One- and two-photon Jaynes–Cummings model: bounds on ⟨σz⟩

A doublet (σz = ±1, σ₊ = σ₋† = |↑⟩⟨↓|) couples to an untruncated oscillator a. In units of a's quantum,
H = a†a + 2.5σz + 0.3(a²σ₊ + a†²σ₋) + 0.4(aσ₊ + a†σ₋).
Enclose ⟨σz⟩ in the lowest of the states that H connects to |1,↓⟩ (one quantum).

Bounds are rounded outwards (lower ones down, upper ones up), and pivots are rounded down. Widths come from the printed numbers.

a²σ₊ annihilates |1,↓⟩, and aσ₊ and a†²σ₋ alternately generate |1,↓⟩, |0,↑⟩, |2,↓⟩, |1,↑⟩, |3,↓⟩, …. In this chain d(n) = ⟨n|H|n⟩ and β(n) = ⟨n−1|H|n⟩², counting sites from 0.
|j+1,↓⟩: d(2j) = (j+1) − 2.5 = j − 1.5, β(2j) = 0.09j(j+1).
|j,↑⟩: d(2j+1) = j + 2.5, β(2j+1) = 0.16(j+1).
Thus d = −1.5, 2.5, −0.5, 3.5, 0.5, 4.5, 1.5, 5.5, … and β = 0, 0.16, 0.18, 0.32, 0.54, 0.48, 1.08, 0.64, ….

The lowest state is a trial state for H + εσz, whose lowest level therefore obeys E(ε) ≤ E(0) + ε⟨σz⟩. So E(0) is needed from above, and E(±ε) from below. The state ψ = (50, −5, 2) has Σψ² = 2529 and Σdψ² = −3750 + 62.5 − 2 = −3689.5, and the links subtract 2(250√0.16 + 10√0.18) ≥ 208.48, so ⟨H⟩ ≤ (−3689.5 − 208.48)/2529 ≤ −1.5413. Its own value of σz, (−2500 + 25 − 4)/2529 ≈ −0.980, is no bound.

For ε = 0.05, d(2j) = j − 1.55 and d(2j+1) = j + 2.55. For any weight q > 0, a link can lower the energy by at most qψ(n)² + (β/q)ψ(n−1)², by a completed square. So H ≥ diag R, with R(n) = d(n) − q(n) − β(n+1)/q(n+1) and q(0) = 0. The weights q(2j) = 0.3(j+1) and q(2j+1) = 0.64(j+1) give, for n ≥ 1,
R(2j) = j − 1.55 − 0.3(j+1) − 0.25 = 0.7j − 2.1,
R(2j+1) = j + 2.55 − 0.64(j+1) − 0.3(j+1) = 0.06j + 1.61.
Beyond site 3, R(n) ≥ R(4) = −0.7 ≥ x = −1.5906, so there the pivots of H − x, eliminated inwards by p(n) = d(n) − x − β(n+1)/p(n+1), are at least q(n). From q(4) = 0.9, rounding down:
p(3): 5.1406 − 0.54/0.9 → 4.5406
p(2): 1.0406 − 0.32/4.5406 → 0.9701
p(1): 4.1406 − 0.18/0.9701 → 3.955
p(0): 0.0406 − 0.16/3.955 → 0.0001
All are positive, so E(0.05) ≥ −1.5906.

For ε = −0.05, d(2j) = j − 1.45 and d(2j+1) = j + 2.45. The same q gives R(2j) = 0.7j − 2 and R(2j+1) = 0.06j + 1.51. Beyond site 3, R(n) ≥ R(4) = −0.6 ≥ x = −1.4927, and from q(4) = 0.9:
p(3): 4.9427 − 0.54/0.9 → 4.3427
p(2): 1.0427 − 0.32/4.3427 → 0.969
p(1): 3.9427 − 0.18/0.969 → 3.7569
p(0): 0.0427 − 0.16/3.7569 → 0.0001
So E(−0.05) ≥ −1.4927.

Hence ⟨σz⟩ ≥ (−1.5906 + 1.5413)/0.05 = −0.986 and ⟨σz⟩ ≤ (−1.5413 + 1.4927)/0.05 = −0.972. With more digits in the energies:
last site kept | ε | lower | upper | width/range of σz
1 | ±0.1 | −1.010 | −0.944 | 0.033
1 | ±0.01 | −1.30 | −0.66 | 0.32
1 | ±0.001 | −4.12 | 2.17 | 3.1
3 | ±0.1 | −0.9799 | −0.9773 | 0.0013
3 | ±0.01 | −0.9806 | −0.9768 | 0.0019
3 | ±0.001 | −0.996 | −0.961 | 0.018
7 | ±0.1 | −0.9798 | −0.9775 | 0.0012
7 | ±0.01 | −0.97881 | −0.97859 | 1.1e-4
7 | ±0.001 | −0.978714 | −0.978691 | 1.2e-5

The curvature −E″(0) ≈ 0.022 adds about 0.022|ε| to the width at small ε, while errors in the energies are divided by |ε|. From the row with last site 7 and ε = ±0.001, −0.978714 ≤ ⟨σz⟩ ≤ −0.978691.